A four-state model of the dipole moment μ_z of chlorine nitrate, bounded by hand

Chlorine nitrate, ClNO₃, has the SMILES ClO[N+](=O)[O-], whose order numbers its heavy atoms. It is held planar, with these (y, z) in Å: Cl1 (0.04, −2.03), O2 (0.85, −0.55), N3 (−0.12, 0.61), O4 (0.51, 1.63), O5 (−1.28, 0.35). Take the Coulomb Hamiltonian Ĥ of 30 electrons (18 more are frozen) in 16 orbitals: 9a′² 10a′² 11a′² 12a′² 13a′² 14a′² 2a″² 15a′² 16a′² 3a″² 17a′² 18a′² 4a″² 19a′² 5a″² of Hartree–Fock (RHF) in cc-pVDZ, and the lowest of the 5 virtual combinations closest to the STO-3G space. A is the dipole moment μ_z, Σqz over all charges q, about the centre of nuclear charge (in D).

Keep only the RHF determinant Φ and the normalized parts 4a″² → 6a″² of ĤΦ, 4a″ → 6a″ of AΦ and 2a″² → 6a″² of ĤΦ. In that order, rounding defines a finite model. With rows separated by semicolons, the energy above Φ's, in 0.01 Eh, is
H = [0, 14, 0, 12; 14, 73, −1, 11; 0, −1, 45, −1; 12, 11, −1, 112],
and A = −1.506 + 0.1B, with
B = [0, 0, 26, 0; 0, 5, 26, 0; 26, 26, 2, 0; 0, 0, 0, −19].
Enclose ⟨B⟩ in the lowest eigenvector ψ of H, whose eigenvalue is E₀. Bounds are rounded outwards.

The bounds on s² and 2sΔ, and the second proof's energy U, are rounded up before they are used. Widths and the percentage come from the printed numbers.

Without its first row and column, H has Gershgorin discs that start at 73 − 1 − 11 = 61, 45 − 1 − 1 = 43 and 112 − 11 − 1 = 100. By interlacing, its second eigenvalue is at least β = 43. The discs of B give −50 ≤ B ≤ 54. A trial vector with mean energy U and variance σ² is within an angle of ψ whose sine s obeys s² ≤ σ²/(σ² + (β − U)²). If B has mean b and variance Δ² in it, splitting ψ along and across it gives b − 2sΔ − s²(b + 50) ≤ ⟨B⟩ ≤ b + 2sΔ + s²(54 − b).

Φ itself has U = b = 0, σ² = 14² + 12² = 340 and Δ² = 26² = 676. So s² ≤ 340/(340 + 43²) ≈ 0.156, 2sΔ ≤ 20.6, and ⟨B⟩ lies in [−29, 30].

First-order perturbation theory gives (1, −14/73, 0/45, −12/112), and 20 times that rounds to v = (20, −4, 0, −2). Then v·v = 420, Hv = (−80, −34, 6, −28) and Bv = (0, −20, 416, 38), so U = −1408/420 ≈ −3.35238, σ² = 8376/420 − U² ≈ 8.7044, b = 4/420 ≈ 0.010 and Δ² = 174900/420 − b² ≈ 416.4. So s² ≤ 8.7044/(8.7044 + 46.352²) ≈ 0.00404, 2sΔ ≤ 2.60, and ⟨B⟩ lies in [−2.8, 2.9].

Correcting each entry but the first by its residual over H_ii − U gives (20, −4 + 47.4/76.4, −6/48.4, −2 + 34.7/115.4), and 5 times that rounds to v = (100, −17, −1, −8). Then v·v = 10354, Hv = (−334, 72, −20, 118) and Bv = (−26, −111, 2156, 152), so U = −35548/10354 ≈ −3.433263, σ² = 131064/10354 − U² ≈ 0.87100, b = −4085/10354 ≈ −0.395 and Δ² = 4684437/10354 − b² ≈ 452.3. So s² ≤ 0.87100/(0.87100 + 46.433²) ≈ 0.000404, 2sΔ ≤ 0.855, and ⟨B⟩ lies in [−1.3, 0.5].

A second proof needs no gap. If H + λB − L is positive, its mean in ψ gives λ⟨B⟩ ≥ L − E₀ ≥ L − U, with U = −3.4332 from the last v. Each L is just under the lowest eigenvalue of H + λB, found numerically, at the best of 12 round λ of each sign. For λ = 0.02 and L = −3.4494 that matrix is [3.4494, 14, 0.52, 12; 14, 76.5494, −0.48, 11; 0.52, −0.48, 48.4894, −1; 12, 11, −1, 115.0694]. Eliminating from the last row up, exactly but shown rounded, leaves [2.19798, 12.85287, 0.62428; 12.85287, 75.49786, −0.38441; 0.62428, −0.38441, 48.48071], then [2.18994, 12.85782; 12.85782, 75.49481], and finally 2.18994 − 12.85782²/75.49481 ≈ 8×10⁻⁵. All pivots are positive, so ⟨B⟩ ≥ (−3.4494 + 3.4332)/0.02 = −0.81.

For λ = −0.02 and L = −3.4405 that matrix is [3.4405, 14, −0.52, 12; 14, 76.3405, −1.52, 11; −0.52, −1.52, 48.4005, −1; 12, 11, −1, 115.8205]. Eliminating from the last row up, exactly but shown rounded, leaves [2.1972, 12.86031, −0.41639; 12.86031, 75.29578, −1.42503; −0.41639, −1.42503, 48.39187], then [2.19361, 12.84804; 12.84804, 75.25382], and finally 2.19361 − 12.84804²/75.25382 ≈ 7×10⁻⁵. All pivots are positive, so ⟨B⟩ ≤ (−3.4405 + 3.4332)/(−0.02) = 0.365.

The second proof's interval is 1.5 times narrower than the first proof's best. Together they put ⟨B⟩ in [−0.81, 0.365], and this model's ⟨A⟩ in [−1.587, −1.4695] D. Diagonalization (uncertified) gives E₀ = −3.4412, a second eigenvalue of 45.0 against β = 43, and ⟨B⟩ = −0.223, of whose size the width is 527%. With all ¹A′ states of these orbitals, ⟨A⟩ would be −1.25; the bounds cover neither the truncation nor the rounding.